Quantum free energy of scalar vibrations on a three-dimensional net with coordination 4 and 8 at T = 1/8

The infinite net has sites A, B and C in each cell (r₁,r₂,r₃). The bonds are A–A(0,1,0), A–B, A–B(−1,0,0), A–C, A–C(−1,0,0), A–C(0,0,−1), A–C(0,−1,−1), B–C, B–C(0,−1,0), C–C(0,1,0) and their translates, where a bare letter means cell 0. Each site has one displacement u, with mass 1 on A, B and 4 on C and a pinning energy (1/2)u². Bonds have energy ½κ(u − u′)², with κ = 1 on every bond. With ħ and Boltzmann's constant 1, bound W, the excess of the quantum over the classical free energy per mode.

Bounds are rounded outwards (lower ones down, upper ones up), and the gaps between them come from the printed numbers. The factor by which the site weights grow is rounded up to a multiple of 1/2.

W is the mean of g = T ln(sinh y/y), y = 4√x, over the eigenvalues x = ω² of D, the matrix of force constants with each row divided by the mass of its site. As a sum of T ln(1 + x/ν²) over Matsubara frequencies ν, g(x) has derivatives of alternating sign. The absolute entries of D map the site weights (6, 2, 1) to (74, 24, 39/4), at most 25/2 times as much, so x ≤ 25/2, and pinning gives x ≥ 1/4.

Site A has four springs to mass 4 and four springs to mass 1, so Dᵢᵢ = 9 and (D²)ᵢᵢ = 9² + 4×1/4 + 4×1 = 86.
Site B has two springs to mass 4 and two springs to mass 1, so Dᵢᵢ = 5 and (D²)ᵢᵢ = 5² + 2×1/4 + 2×1 = 55/2.
Site C has two springs to mass 4 and six springs to mass 1, so Dᵢᵢ = 9/4 and (D²)ᵢᵢ = (9/4)² + 2×1/16 + 6×1/4 = 107/16.

For k = 0, 1, …, the moments mₖ = ⟨xᵏ⟩ begin 1, 65/12, 641/16, 66791/192, 2523347/768, 33319345/1024. The means of (25/2 − x)xᵏ begin 85/12, 1327/48, 29359/192, 816203/768, 26209315/3072, 307431619/4096. Those of (x − 1/4)xᵏ begin 31/6, 929/24, 16217/48, 204713/64, 1522417/48, 662608143/2048, and with both factors 207/8, 146, 196711/192, 3174139/384.

A Gauss, Radau or Lobatto rule replaces the spectrum by a few weighted nodes with the same moments up to order K, fixing none, one or both ends of x's range as nodes. The others are the roots of a polynomial that is orthogonal under the weight which vanishes at those ends. The rule integrates a Hermite interpolant of g, whose remainder has one sign, so rules with a node at 1/4 give lower bounds and the others upper bounds.
K = 1: Lobatto gives (85/147) g(1/4) + (62/147) g(25/2) ≈ 0.043 + 0.569, so W ≥ 0.612.
   Gauss gives g(65/12), so W ≤ 0.799.
K = 2: Radau gives (386/1347) g(1/4) + (961/1347) g(929/124) ≈ 0.021 + 0.701, so W ≥ 0.722.
   Radau gives 0.8239 g(1327/340) + 0.1761 g(25/2) ≈ 0.530 + 0.238, so W ≤ 0.768.
K = 3: Lobatto gives 0.1865 g(1/4) + 0.69972 g(1168/207) + 0.11375 g(25/2) ≈ 0.01388 + 0.57351 + 0.15356, so W ≥ 0.740.
   Gauss, from the roots of 12352x² − 150756x + 321743, gives 0.6025 g(2.757) + 0.3975 g(9.448) ≈ 0.3054 + 0.4518, so W ≤ 0.758.
K = 4: Radau, from the roots of 1139304x² − 15890864x + 44552953, gives 0.10137 g(1/4) + 0.59114 g(3.8868) + 0.30749 g(10.061) ≈ 0.0075 + 0.3789 + 0.3634, so W ≥ 0.7498.
   Radau, from the roots of 2938344x² − 30417862x + 55287625, gives 0.5063 g(2.352) + 0.43225 g(8.0001) + 0.06142 g(25/2) ≈ 0.2296 + 0.4428 + 0.0829, so W ≤ 0.7553.

Gaps are relative to the last row's midpoint, W ≈ 0.754, and some odd K are skipped.
K | W ≥ | W ≤ | gap/W
5 | 0.7515 | 0.7541 | 0.34%
6 | 0.75283 | 0.75377 | 0.12%
7 | 0.75322 | 0.75365 | 0.057%
8 | 0.75346 | 0.75362 | 0.021%
10 | 0.753526 | 0.753564 | 0.0050%
12 | 0.7535506 | 0.7535573 | 0.00089%
14 | 0.7535536 | 0.7535556 | 0.00027%
16 | 0.75355453 | 0.75355500 | 6.2×10⁻⁵%
These rules and 16 exact moments took 0.2 s. The Wigner–Kirkwood series begins 65/36 − 641/90 + 534328/8505 − 10093388/14175 ≈ −654.5, with growing terms. At K = 8, knowing only x ≤ 25 gives W ≤ 0.75363, and having no ceiling W ≤ 0.75365, which multiply the gap by 1.1 and 1.2. A floor of 0 in place of 1/4 gives W ≥ 0.75341, which multiplies it by 1.3.

Doubling the mass of every B changes the moments to 1, 55/12, 1583/48, 56263/192, 720833/256, …, and K = 16 then gives 0.66047672 ≤ W′ ≤ 0.66047706. The reduced isotopic partition-function ratio r per B has ln r = 3(W − W′)/T, so 2.233859 ≤ ln r ≤ 2.233879, where Bigeleisen and Mayer's first-order formula gives 6.67.